Weighted cluster bounds for the Kondo–Hubbard model on the honeycomb lattice with second-neighbour bonds at n = 1

Spin-½ electrons move on an infinite two-dimensional lattice with sites A and B in each cell. Each site i also has a localized spin ½, labelled i′. Each cell's bonds, with the far end's cell offset in brackets, are of two types:
  α (first neighbours): A–B, B–A(1,0), B–A(0,1), with t = 1
  β (second neighbours): A–A(1,0), B–B(1,0), A–A(0,1), B–B(0,1), A–A(1,−1), B–B(1,−1), with t = −0.5
Each site has nine bonds.

  H = −Σ_bonds t T_ij + Σ_sites [U d_i + J_K S_i·S_i′],

with T_ij = Σ_σ (c†_iσ c_jσ + h.c.), n_i = n_i↑ + n_i↓, d_i = n_i↑ n_i↓ and S_i the spin at i. Here U = 10 and J_K = −4. There is n = 1 electron per site, and e is the ground-state energy per site. How well do clusters of 2 to 6 sites, and stars, bound e from below?

Bounds are rounded outwards (lower ones down, upper ones up), and levels are rounded down unless marked “about”. Unless stated otherwise, gaps and percentages come from the printed numbers.

Single bonds. Sharing each site's terms equally among its bonds writes H as a sum of two-site operators h.
  α, 3 per cell: h = −T_12 − (4/9)(S_1·S_1′ + S_2·S_2′) + (10/9)(d_1 + d_2). With N = 0 to 4 electrons the lowest levels are 0, −10/9, −1.5672, 0 and 20/9.
  β, 6 per cell: h = 0.5 T_12 − (4/9)(S_1·S_1′ + S_2·S_2′) + (10/9)(d_1 + d_2). The levels are 0, −11/18, −0.6871, 0.5 and 20/9.
The minima add, so e ≥ [3 × (−1.5672) + 6 × (−0.6871)]/2 = −4.4121.

Stars. Give each site its own terms, with μ = 5, and half of each of its bonds. Its neighbours then enter through a single orbital 2, with hopping ½√(Σt²).
  Σt² = 3 × 1² + 6 × 0.5², so h = −√1.125 T_12 − 4 S_1·S_1′ + 10 d_1 − 5 n_1, with lowest levels 0, −3 − 2.25√2 ≥ −6.1820, −6.5367, −3 − 2.25√2 ≥ −6.1820 and 0 for N = 0 to 4.
So e ≥ [2 × (−6.5367) + 5 × 2]/2 = −1.5367.

Upper bounds come from trial states. Uncorrelated sites, filled at random so as to minimize just the on-site terms, have energy −1. A Fermi sea among frozen local spins (hardly any net spin) gives e ≤ −1.2513. Separate strips holding 4/9 of the bonds, in matrix-product states of bond dimension 50, give e ≤ −1.2019. A gap is the distance from a lower bound to −1.2513, relative to the energy −1 + 1.2513 = 0.2513 gained over the uncorrelated sites.

Anderson's clusters. Averaging a ground state over the lattice's symmetries keeps its energy and gives equivalent terms equal means. All sites are equivalent. So if a cluster operator h has the same total coefficient, for each type of term, as one cell of H − μ Σ n_i, then 2e − 2μ = ⟨h⟩, which is at least the lowest level λ of h over all sectors of particle number and Sᶻ. Each bound has its own best μ, and a cluster's means refer to a mixture of the lowest states of h with the right density. The table gives the lower bound on e when each total is shared equally, and when the shares are optimized. Sites are named by position, so B10 is site B of cell (1,0).
row | sites | shape | bonds | largest sector | equal weights | optimized | gap | seconds
(a) | A00 B00 A01 | triangle | 2α 1β | 56 | −2.6474 | −2.3279 | 428% | 0.1
(b) | A00 B00 A01 A10 | complete graph | 3α 3β | 346 | −1.7307 | −1.7307 | 191% | 0.2
(c) | A01 B01 A10 B10 A11 | four triangles | 4α 4β | 2252 | −1.7491 | −1.6668 | 165% | 3
(d) | A00 B00 A01 B01 A10 | five triangles | 4α 4β | 2252 | −1.7319 | −1.6201 | 147% | 4
(e) | B00 A01 B01 A10 B10 A11 | eight triangles | 6α 6β | 15184 | −1.5651 | −1.5651 | 125% | 26
(f) | A01 B01 A02 B10 A11 B11 | eight triangles | 5α 6β | 15184 | −1.6105 | −1.5182 | 106% | 55
With equal weights (c) and (d) each lose to some smaller cluster. At equal size, optimized (f) beats (e) despite having fewer bonds.

Number the sites as listed, from 1. Row (a) has bonds α 12 23, β 13. Its optimized weights, at μ = 2.93, round to
  h = −3(T_12 + T_23)/2 + 3 T_13 − 8(S_1·S_1′ + S_3·S_3′)/2 + 19.98(d_1 + d_3)/2 + 0.02 d_2 − 6.19(n_1 + n_3)/2 + 0.33 n_2.
With 0, 1, 2, … electrons the lowest levels are about 0.00, −7.10, −10.512, −10.516, −10.519, −3.03, 8.28. The proved minimum gives e ≥ [−10.5189 + 2.93 × 2]/2 ≥ −2.3295. A separate certificate, not shown, has less rounded coefficients, and its own minimum over all particle numbers gives −2.3279.

Row (c) has bonds α 12 25 34 45, β 13 15 24 35. Its optimized weights, at μ = 5.67, round to
  h = −0.85(T_12 + T_34)/2 − 2.15(T_25 + T_45)/2 + 0.43 T_13 + 2.15(T_15 + T_35)/2 + 0.42 T_24 − 1.48(S_1·S_1′ + S_3·S_3′)/2 − 1.48(S_2·S_2′ + S_4·S_4′)/2 − 5.04 S_5·S_5′ + 3.54(d_1 + d_3)/2 + 3.54(d_2 + d_4)/2 + 12.92 d_5 − 2.09(n_1 + n_3)/2 − 2.08(n_2 + n_4)/2 − 7.17 n_5.
The levels are about 0.00, −8.97, −11.05, −12.67, −13.93, −14.674, −14.646, −13.83, −13.01, −10.46, −2.68. The proved minimum gives e ≥ [−14.6745 + 5.67 × 2]/2 ≥ −1.6673. A separate certificate with less rounded coefficients gives −1.6668.

Row (d) has bonds α 12 23 25 34, β 13 15 24 35. In its certificate, at μ = 4.69, h is the sum over rows of the coefficient times the average of the operators.
operators | equal share | mean at equal shares (uncertified) | optimized coefficient, rounded
T_ij on α bonds, total −3:
  T_12, T_25 | 1/2 | 0.42 | −1.34
  T_23 | 1/4 | 0.05 | −1.1
  T_34 | 1/4 | 0.63 | −0.56
T_ij on β bonds, total 3:
  T_13, T_35 | 1/2 | −0.42 | 2
  T_15 | 1/4 | −0.52 | 0.61
  T_24 | 1/4 | −0.63 | 0.39
S_i·S_i′, total −8:
  S_1·S_1′, S_5·S_5′ | 2/5 | 0.22 | −1.88
  S_2·S_2′ | 1/5 | 0.22 | −1.36
  S_3·S_3′ | 1/5 | 0.22 | −4.19
  S_4·S_4′ | 1/5 | 0.22 | −0.57
d_i, total 20:
  d_1, d_5 | 2/5 | 0.06 | 5.83
  d_2 | 1/5 | 0.04 | 5.16
  d_3 | 1/5 | 0.04 | 9.3
  d_4 | 1/5 | 0.05 | −0.29
n_i, total −9.38:
  n_1, n_5 | 2/5 | 1.02 | −2.2
  n_2 | 1/5 | 0.98 | −2.64
  n_3 | 1/5 | 0.98 | −4.71
  n_4 | 1/5 | 1.01 | 0.17
The levels are about 0.00, −6.37, −9.67, −11.62, −12.623, −12.625, −12.622, −11.31, −9.65, −5.52, 1.24. The proved minimum gives e ≥ [−12.6250 + 4.69 × 2]/2 = −1.6225. A separate certificate with less rounded coefficients gives −1.6201. Equal weights let ⟨T_34⟩ exceed ⟨T_23⟩ by 0.58, and the optimum brings both to about 0.33.

Reweighting (d) gains 0.1118, or 23% of its gap at equal weights. By the unrounded bounds of separate runs, reweighting only T_ij gives 42% of that gain, only n_i gives 8%, only d_i gives 5% and only S_i·S_i′ gives 1%. Reweighting all but T_ij gives 10%, all but n_i gives 64%, all but d_i gives 55% and all but S_i·S_i′ gives 97%.

The gap 0.3688 of (d) splits among the terms of H by the difference of their uncertified means:
term | coefficient per site | mean in the bound | in the best trial state | part of the gap
T_ij on α bonds | −1.5 | 0.3347 | 0.2508 | 0.126
T_ij on β bonds | 1.5 | −0.4315 | −0.0742 | 0.536
S_i·S_i′ | −4 | 0.2253 | 0.2400 | −0.059
d_i | 10 | 0.0430 | 0.0196 | −0.234

Result: −1.5182 ≤ e ≤ −1.2513, a gap of 106%. The lower bound comes from row (f), by a separate certificate that is not shown.